How low can the lattice energy of rigid-ion YOF be, over all crystal structures?

Ions are modelled as classical hard spheres with central point charges: Y³⁺ of radius 0.9 Å, O²⁻ of radius 1.4 Å and F⁻ of radius 1.35 Å. Two ions that don't overlap have the energy Z_i Z_j/r, with r in Å, so the unit is e²/(4πε₀ Å), about 14.4 eV. The radii only define a model, which needn't reproduce a real compound. Bound E₀, the infimum of the Ewald energy per formula unit over all periodic arrangements with the composition YOF, at any density and with any cell.

Bounds are rounded outwards (lower ones down, upper ones up), and the separate crystals' energies up. Gaps come from the printed bounds, as does the final percentage saved, which is rounded up.

Onsager spreads each charge over its ion's surface. By Newton's theorem no pair energy changes, and the total with the self-energies Z²/(2R) is a nonnegative field energy. So E₀ ≥ −(9/0.9 + 4/1.4 + 1/1.35)/2 ≈ −(10 + 2.8571 + 0.7407)/2 ≥ −6.80. Shells of like sign may overlap, since that only lowers their repulsion. So the cations' shells can grow by δ if the anions' shrink by δ. The best δ solves 9/(0.9 + δ)² = 4/(1.4 − δ)² + 1/(1.35 − δ)², and δ = 0.41 gives E₀ ≥ −(9/1.31 + 4/0.99 + 1/0.94)/2 ≈ −(6.8702 + 4.0404 + 1.0638)/2 ≥ −5.99.

The contact distances are Y–Y 1.8, Y–O 2.3, Y–F 2.25, O–O 2.8, O–F 2.75, F–F 2.7, and the radius ratios are 0.64 and 0.67. Each structure type (or its antitype) below has its free parameters tuned within a range and is shrunk until ions touch. Only the nearest shells are listed.
type | O around Y | F around Y | touching, to 0.5% | volume (Å³) | E, at most
half-Heusler | 4 at 2.38, 12 at 4.56 | 4 at 2.38, 12 at 4.56 | O–F | 41.6 | −4.919
PbFCl (c/a = 1.4) | 4 at 2.30, 8 at 4.63 | 1 at 2.26, 4 at 3.06 | Y–O, Y–F | 45.4 | −4.876
The first is F-43m with a = 5.500, O at (0, 0, 0), F at (1/2, 1/2, 1/2), Y at (1/4, 1/4, 1/4). Separate crystals, (1/3) Y₂O₃ (corundum type, −10.881 each) + (1/3) YF₃ (ReO₃ type, −3.979 each), give −4.953, which is lower.
The half-Heusler type lies 1.071 above the better smearing bound. No shells overlap in it, so all of that is field energy.

More generally, replace each pair energy by a smooth h_ij(r) that is no larger beyond contact. If the matrix of Fourier transforms ĥ_ij(k) is positive semidefinite, the sum of h over all pairs and self-pairs is a sum of squares over k, so E₀ ≥ −[h_YY(0) + h_OO(0) + h_FF(0)]/2. A semidefinite program takes h_ij as a Gaussian-smoothed pair energy plus a polynomial in r² times a Gaussian, and interval arithmetic verifies it. Its dual is the relaxed optimum, a set of neighbour shells (uncertified, and counted only above 0.02 neighbours) that no crystal need have. Gaps are relative to the best lattice energy found.
method | O touching Y | F touching Y | h_YY(0), h_OO(0), h_FF(0) | lower bound | gap | seconds (per Gaussian width)
ionic radii | – | – | 10.000, 2.857, 0.741 | −6.80 | 37% | –
shifted radii | – | – | 6.870, 4.040, 1.064 | −5.99 | 21% | –
degree 3 | 6.48 | 3.31 | 5.919, 3.922, 1.031 | −5.436 | 9.8% | 1.1
degree 7 | 5.83 | 3.01 | 5.4574, 4.0537, 1.0693 | −5.291 | 6.8% | 1.9
degree 15 | 5.75 | 2.98 | 5.4442, 4.0466, 1.0674 | −5.280 | 6.6% | 3.5
degree 23 | 5.75 | 2.97 | 5.437, 4.052, 1.069 | −5.279 | 6.6% | 6.7
So −5.279 ≤ E₀ ≤ −4.953.

nearest shells | relaxed optimum | half-Heusler type
Y around Y | 13.1 at 3.52, 18.5 at 5.62 | 12 at 3.89, 6 at 5.50
O around Y | 5.75 at 2.30, 6.11 at 3.89 | 4 at 2.38, 12 at 4.56
F around Y | 2.97 at 2.25, 3.29 at 3.83 | 4 at 2.38, 12 at 4.56
O around O | 7.71 at 2.80, 13.5 at 4.32 | 12 at 3.89, 6 at 5.50
F around O | 5.62 at 2.75, 6.63 at 4.27 | 6 at 2.75, 8 at 4.76
F around F | 4.04 at 4.21, 9.58 at 5.10 | 12 at 3.89, 6 at 5.50
Without the hard cores between like charges, the bound falls to −5.354, and the optimum has O–O pairs at 2.62 and O–F pairs at 2.55.

So forming YOF from the separate crystals above can save at most 6.6% of their lattice energy.